Three proposed lower bounds for one electron and charges 3/4 and 1/2 at R = 3.3

In atomic units and in the continuum, h = −∇²/2 − 3/(4r₁) − 1/(2r₂), with the centres fixed 3.3 apart. E is its lowest level.
Test these claims.
(a) Give the centres 1/2 and 1/2 of the kinetic energy: E ≥ −(9/32)/(1/2) − (1/8)/(1/2).
(b) exp(−3r₁/4 − r₂/2) has the local energy −13/32 − (3/8)·cos θ, with θ the angle at the electron. Where r₁ = r₂ = 3.3, θ = 60°, and the electron is mostly closer, so E ≥ −13/32 − 3/16.
(c) By Teller's theorem the total energy, with the repulsion (3/8)/3.3, is at least that of the separated parts, so E ≥ −9/32 − (3/8)/3.3.

Final and intermediate bounds are rounded outwards (lower ones down, upper ones up) unless marked otherwise, with their coefficients and those of P rounded in the safe direction. Gaps come from the printed bounds.

1. A bound that holds. Put ξ = (r₁ + r₂)/3.3, η = (r₂ − r₁)/3.3, x = (1 − η)/2 and ψ = (ξ + c)^σ·e^(βη − pξ)P(x), with σ = 4.125/(2p) − 1. Then hψ/ψ + 2p²/3.3² = (GP/P − f)/(2r₁r₂), where y = 1/(ξ + c),
f = σ[2pc + σ + 1 − 2(p(c² − 1) + cσ)y + (σ − 1)(c² − 1)y²] and GP = x(1 − x)(4(p² − β²)P + 4βP′ − P″) + (1 − 2x)((2β − 0.825)P − P′).
By Barta's inequality, P > 0 and GP ≥ P·max f prove that h is at least −2p²/R², with R the distance between the centres. P comes from the power series, and a polynomial is nonnegative on [0, 1] if its coefficients' running sums are.
At p = 1.58, σ = 4.125/3.16 − 1 ≈ 0.30538, and c = 0.9 gives f ≤ 1.268 + 0.016y + 0.041y² ≤ 1.288 for 0 < y ≤ 1/1.9.
With β = 0.6, P = 1 − 0.92x + 1.14x² − 0.25x³ + 0.42x⁴ + 0.08x⁵ has GP − 1.288P = 0.007 + 0.02756x + 0.011628x² − 0.014814x³ + 0.157656x⁴ + 4.665512x⁵ − 3.925504x⁶ − 0.683648x⁷, with running sums 0.007, 0.03456, 0.046188, 0.031374, 0.18903, 4.854542, 0.929038, 0.24539.
So E ≥ −2·1.58²/3.3² ≥ −0.4585.

2. A trial state. Take e^(−1.43ξ)Y with Y = 1 + 0.6η + 0.6η² + 0.2η³. The volume element is (ξ² − η²)dξ dη. So for charges Z₁ and Z₂ and a decay rate w in ξ, ⟨h⟩ = 2⟨w²(ξ² − 1) + (1 − η²)Y′²/Y² − R(Z₁ + Z₂)ξ − R(Z₁ − Z₂)η⟩/(R²⟨ξ² − η²⟩), with separate averages over ξ and η. The weight e^(−2.86ξ) on ξ > 1 gives ⟨ξ⟩ = 193/143 and ⟨ξ²⟩ = 39749/20449. Also
Y² = 1 + 1.2η + 1.56η² + 1.12η³ + 0.6η⁴ + 0.24η⁵ + 0.04η⁶ and (1 − η²)Y′² = 0.36 + 1.44η + 1.8η² − 1.8η⁴ − 1.44η⁵ − 0.36η⁶.
The weight Y² has mean 288/175 on |η| < 1, and gives ⟨η⟩ = 0.4, ⟨η²⟩ = 181/405 and ⟨(1 − η²)Y′²/Y²⟩ = 1/3. So
⟨h⟩ ≈ 2(1.43²·0.9438 + 0.33333 − 4.125·1.3497 − 0.825·0.4)/(3.3²(1.9438 − 0.44691)), and ⟨h⟩ ≤ −0.4458.

3. The claims.
(a) comes to −0.8125, and is sound. The best share for the first is 3/5, which gives −25/32.
(b) comes to −0.5937 (rounded up). That's true, as E ≥ −0.4585, but the argument fails. Barta's bound needs the least local energy anywhere, however unlikely the place. On the axis beyond either centre θ = 0, which gives −25/32.
(c) comes to −0.3949 (rounded down), and is false: the trial state lies at least 0.0509 below it. Teller's theorem is about the Thomas–Fermi functional, not the Schrödinger equation.

Result: −0.4585 ≤ E ≤ −0.4458. Relative to the trial state's total binding, 0.4458, the gaps are 2.8% (local energy) and 82.3% (claim (a)).